Kerr modes with pair hopping on an infinite chain of period two

The a are boson annihilation operators, with no limit on the numbers n = a†a. H is the sum of h over all shifts of the site numbers by multiples of 2. Enclose the ground-state energy per cell, e₀, for
  (a) h = a₁†a₁ − 2a₂†a₂ + 6a₁†²a₁² + 6a₂†²a₂² − (12a₁² + 12a₂² + 2a₂†²a₁² + 2a₃†²a₂² + h.c.)
  (b) h = −8a₁†a₁ − 8a₂†a₂ + 7a₁†²a₁² + 5a₂†²a₂² − (6a₂² + 2a₂†²a₁² + a₃†²a₂² + h.c.)
  (c) h = −8a₁†a₁ − 2a₂†a₂ + 5a₁†²a₁² + 4a₂†²a₂² − (8a₁² + 8a₂² + a₂†²a₁² + a₃†²a₂² + h.c.)
  (d) h = −4a₁†a₁ − 4a₂†a₂ + 5a₁†²a₁² + 3a₂†²a₂² − (6a₁² + 2a₂² + a₂†²a₁² + a₃†²a₂² + h.c.)

Bounds are rounded outwards (lower ones down, upper ones up). Percentages come from the rounded numbers as printed.

(a) With |A|² = A†A, put each term that changes the n's into a square:
  2|a₁² − a₂²|² = 2a₁†²a₁² + 2a₂†²a₂² − (2a₂†²a₁² + h.c.)
  2|a₂² − a₃²|² = 2a₂†²a₂² + 2a₃†²a₃² − (2a₃†²a₂² + h.c.)
  2|−6 + a₁²|² = 72 + 2a₁†²a₁² − (12a₁² + h.c.)
  (12/7)|−7 + a₂²|² = 84 + (12/7)a₂†²a₂² − (12a₂² + h.c.)
Since a†²a² = n(n − 1), what is left, up to shifts, is −156 and a function of each whole number n:
  n₁ ≥ 0, at n₁ = 0
  (2/7)n₂(n₂ − 1) − 2n₂ ≥ −32/7, at n₂ = 4
The squares are nonnegative, so adding all this gives e₀ ≥ −1124/7 ≥ −160.5715.

For an upper bound, take coherent states with α = (2.5, 2.5) in every cell, which replace each a and a† by its α. Then ⟨h⟩ = 6.25 − 2·6.25 + 6·39.0625 + 6·39.0625 − 24·6.25 − 24·6.25 − 4·39.0625 − 4·39.0625 = −150.

Hence −160.5715 ≤ e₀ ≤ −150, a gap of 7.0% of the trial energy's depth below the vacuum (at 0).

(b) Take
  (1/3)|3a₁² − 2a₂²|² = 3a₁†²a₁² + (4/3)a₂†²a₂² − (2a₂†²a₁² + h.c.)
  (1/2)|a₂² − 2a₃²|² = (1/2)a₂†²a₂² + 2a₃†²a₃² − (a₃†²a₂² + h.c.)
  2|−3 + a₂²|² = 18 + 2a₂†²a₂² − (6a₂² + h.c.)
What is left, up to shifts, is −18 and
  2n₁(n₁ − 1) − 8n₁ ≥ −12, at n₁ = 2
  (7/6)n₂(n₂ − 1) − 8n₂ ≥ −18, at n₂ = 4
So e₀ ≥ −48.

For an upper bound, take coherent states with α = (1.4, 1.8) in every cell. Then ⟨h⟩ = −8·1.96 − 8·3.24 + 7·3.8416 + 5·10.4976 − 12·3.24 − 4·6.3504 − 2·6.3504 = −39.2032.

Hence −48 ≤ e₀ ≤ −39.2032, a gap of 22% of the trial energy's depth below the vacuum (at 0).

(c) Take
  |a₁² − a₂²|² = a₁†²a₁² + a₂†²a₂² − (a₂†²a₁² + h.c.)
  |a₂² − a₃²|² = a₂†²a₂² + a₃†²a₃² − (a₃†²a₂² + h.c.)
  2|−4 + a₁²|² = 32 + 2a₁†²a₁² − (8a₁² + h.c.)
  (4/9)|−9 + 2a₂²|² = 36 + (16/9)a₂†²a₂² − (8a₂² + h.c.)
What is left, up to shifts, is −68 and
  n₁(n₁ − 1) − 8n₁ ≥ −20, at n₁ = 4
  (2/9)n₂(n₂ − 1) − 2n₂ ≥ −50/9, at n₂ = 5
So e₀ ≥ −842/9 ≥ −93.5556.

For an upper bound, take coherent states with α = (2, 2) in every cell. Then ⟨h⟩ = −8·4 − 2·4 + 5·16 + 4·16 − 16·4 − 16·4 − 2·16 − 2·16 = −88.

Hence −93.5556 ≤ e₀ ≤ −88, a gap of 6.3% of the trial energy's depth below the vacuum (at 0).

(d) Take
  |a₁² − a₂²|² = a₁†²a₁² + a₂†²a₂² − (a₂†²a₁² + h.c.)
  (1/12)|3a₂² − 4a₃²|² = (3/4)a₂†²a₂² + (4/3)a₃†²a₃² − (a₃†²a₂² + h.c.)
  2|−3 + a₁²|² = 18 + 2a₁†²a₁² − (6a₁² + h.c.)
  (2/3)|−3 + a₂²|² = 6 + (2/3)a₂†²a₂² − (2a₂² + h.c.)
What is left, up to shifts, is −24 and
  (2/3)n₁(n₁ − 1) − 4n₁ ≥ −8, at n₁ = 3
  (7/12)n₂(n₂ − 1) − 4n₂ ≥ −9, at n₂ = 4
So e₀ ≥ −41.

For an upper bound, take coherent states with α = (1.8, 1.8) in every cell. Then ⟨h⟩ = −4·3.24 − 4·3.24 + 5·10.4976 + 3·10.4976 − 12·3.24 − 4·3.24 − 2·10.4976 − 2·10.4976 = −35.7696.

Hence −41 ≤ e₀ ≤ −35.7696, a gap of 15% of the trial energy's depth below the vacuum (at 0).